Slowest relaxation of a stirred mixture of 4 species

N particles react by
2A ⇌ 2B, k = 4 forward, 1 back
A + B ⇌ 2B, k = 4 forward, 2 back
A + D ⇌ 2C, k = 2 forward, 2 back
B + D ⇌ 2C, k = 1 forward, 2 back
at rates k·nn′/N, or k·n(n − 1)/N for like reactants. Bound the master equation's least nonzero decay rate Δ, over all compositions, as N → ∞.

All bounds are rounded outwards (lower ones down, upper ones up).

Write dp/dt = −Hp/N. Detailed balance holds at A:B:C:D = 1:2:1:1, so H is similar to a sum of positive terms hᵢⱼ, one for each pair of particles. It conserves n(C) + 2n(D). Two particles: H = [[8,0,−2], [0,4,−4], [−8,−4,6]] on AA,AB,BB; H = [[2,0,−4], [0,1,−4], [−2,−1,8]] on AD,BD,CC; and H = 0 on any other pair. So a pair term has norm 12.

Upper bounds. The fractions obey a′ = −8a² − 4ab − 2ad + 4b² + 2c², b′ = 8a² + 4ab − 4b² − bd + 2c², c′ = 4ad + 2bd − 8c², d′ = −2ad − bd + 4c². Near an equilibrium, linear observables are eigenfunctions up to an error of order 1/√N, so each nonzero eigenvalue x of the linearized dynamics is at least Δ. Among the species present, its matrix is minus the Jacobian. For absent species it is instead minus the rate matrix of one such particle in that background, which counts as lost when a reaction leaves two of them. A search for equilibria with low x gave these examples. By composition A:B:C:D,
0:0:0:1 has [[2,0,0,0], [0,1,0,0], [0,0,0,0], [0,0,0,0]], x²(x − 1)(x − 2) = 0, so Δ ≤ 1.
1:2:0:0 has [[24,−12,0,0], [−24,12,0,0], [0,0,0,0], [0,0,0,4]]/3, x²(3x − 4)(x − 12) = 0, so Δ ≤ 4/3.
1:2:6:36 has [[96,−12,−24,2], [−24,48,−24,2], [−144,−72,96,−8], [72,36,−48,4]]/45, x²(45x² − 244x + 296) = 0, so Δ ≤ 1.833.
1:2:1:1 has [[26,−12,−4,2], [−24,13,−4,2], [−4,−2,16,−8], [2,1,−8,4]]/5, x²(5x² − 59x + 160) = 0, so Δ ≤ (59 − √281)/10 ≤ 4.224.
1:2:2:4 has [[32,−12,−8,2], [−24,16,−8,2], [−16,−8,32,−8], [8,4,−16,4]]/9, x²(81x² − 756x + 1736) = 0, so Δ ≤ (42 − 2√7)/9 ≤ 4.079.

Lower bounds. H² sums products of pair terms that coincide (≥ 0), share one particle (T) or are disjoint (R ≥ 0). If T + tR ≥ κH for n particles and some fixed t, averaging over the n-subsets of N particles gives T + tR(n − 3)/(N − 3) ≥ κH(N − 2)/(n − 2). For large N the left side is at most H², so Δ ≥ κ/(n − 2). For n = 3, κ is the least generalized eigenvalue away from the zero mode. On the classes of connected states on which H acts:
AAA,AAB,ABB,BBB: H = [[24,0,−2,0], [0,16,−4,−6], [−24,−8,14,−12], [0,−8,−8,18]], T = [[384,0,−48,24], [0,192,−48,−72], [−576,−96,240,−216], [192,−96,−144,264]], (κ − 12)²(5κ − 96) = 0, κ = 12
AAC,ABC,BBC: H = [[8,0,−2], [0,4,−4], [−8,−4,6]], T = [[0,0,0], [0,0,0], [0,0,0]], κ² = 0, κ = 0
AAD,ABD,ACC,BBD,BCC: H = [[12,0,−4,−2,0], [0,7,−4,−4,−4], [−4,−1,8,0,0], [−8,−4,0,8,−4], [0,−2,0,−2,8]], T = [[72,0,−40,−12,8], [0,28,−24,−20,−4], [−40,−6,8,12,4], [−48,−20,48,26,−12], [16,−2,8,−6,4]], 27κ⁴ − 234κ³ + 24κ² + 2654κ − 2404 = 0, κ = −3.218
ACD,BCD,CCC: H = [[2,0,−12], [0,1,−12], [−2,−1,24]], T = [[16,8,−192], [16,8,−192], [−32,−16,384]], κ(κ − 16) = 0, κ = 0
ADD,BDD,CCD: H = [[4,0,−4], [0,2,−4], [−4,−2,8]], T = [[8,0,−8], [0,2,−4], [−8,−2,12]], (κ − 1)(κ − 2) = 0, κ = 1
That proves nothing.
For n = 4, t = 1, κ is the least generalized eigenvalue away from the zero mode. On the worst classes of connected states on which H acts:
AAAD,AABD,AACC,ABBD,ABCC,BBBD,BBCC: H = [[30,0,−4,−2,0,0,0], [0,21,−4,−4,−4,−6,0], [−6,−1,16,0,0,0,−2], [−24,−8,0,18,−4,−12,−4], [0,−4,0,−2,12,0,−4], [0,−8,0,−8,0,21,−4], [0,0,−8,−2,−4,−3,14]], T + R = [[696,0,−144,−68,8,24,16], [0,368,−112,−84,−76,−120,64], [−216,−28,144,20,4,12,−32], [−816,−168,160,362,−36,−300,−24], [48,−76,16,−18,76,60,−56], [192,−160,64,−200,80,378,−72], [96,64,−128,−12,−56,−54,104]], κ = 2.333
AACD,ABCD,ACCC,BBCD,BCCC: H = [[12,0,−12,−2,0], [0,7,−12,−4,−12], [−4,−1,24,0,0], [−8,−4,0,8,−12], [0,−2,0,−2,24]], T + R = [[104,8,−312,−12,24], [32,52,−264,−4,−204], [−104,−22,408,12,12], [−48,−4,144,42,−228], [16,−34,24,−38,396]], 27κ⁴ − 1098κ³ + 13776κ² − 52450κ + 47468 = 0, κ = 1.310
AADD,ABDD,ACCD,BBDD,BCCD,CCCC: H = [[16,0,−4,−2,0,0], [0,10,−4,−4,−4,0], [−8,−2,10,0,0,−24], [−8,−4,0,10,−4,0], [0,−4,0,−4,9,−24], [0,0,−2,0,−1,48]], T + R = [[176,0,−64,−24,8,96], [0,74,−44,−40,−20,192], [−128,−22,100,24,28,−1152], [−96,−40,48,60,−24,96], [32,−20,56,−24,56,−1152], [16,8,−96,4,−48,1920]], 197κ⁵ − 12271κ⁴ + 201222κ³ − 1111628κ² + 1212768κ + 2280960 = 0, κ = −0.9353
ACDD,BCDD,CCCD: H = [[4,0,−12], [0,2,−12], [−4,−2,24]], T + R = [[40,16,−216], [32,18,−204], [−72,−34,420]], κ² − 19κ + 26 = 0, κ = (19 − √257)/2
ADDD,BDDD,CCDD: H = [[6,0,−4], [0,3,−4], [−6,−3,8]], T + R = [[24,0,−16], [0,6,−8], [−24,−6,24]], (κ − 2)(κ − 4) = 0, κ = 2
That proves nothing.

Lower bounds on Δ as n grows. Knabe's version uses only the n-particle gap ε and the pair term's norm, and the other columns are κ/(n − 2):
n | largest matrix | gap ε of H ≥ | Knabe (ε − 12)/(n − 2) | t = 0 | t = 1 | t = 100 | seconds
3 | 5 | 1.489 | none | fails (≈ −3.2) | fails (≈ −3.2) | fails (≈ −3.2) | 0.02
4 | 7 | 2.958 | none | fails (≈ −1.2) | fails (≈ −0.47) | 0.655 | 0.04
5 | 9 | 4.406 | none | fails (≈ −0.37) | 0.398 | 0.979 | 0.06
7 | 15 | 7.242 | none | 0.379 | 0.975 | 1 | 0.1
10 | 26 | 11.35 | none | 0.802 | 1 | 1 | 0.2
15 | 51 | 16.93 | 0.379 | 1 | 1 | 1 | 0.7
25 | 126 | 27.35 | 0.667 | 1 | 1 | 1 | 10

So Δ = 1 exactly. A worst state (uncertified) at n = 25, t = 100 has mean composition ≈0:4:1:95%, against 0:0:0:100% for the best equilibrium above.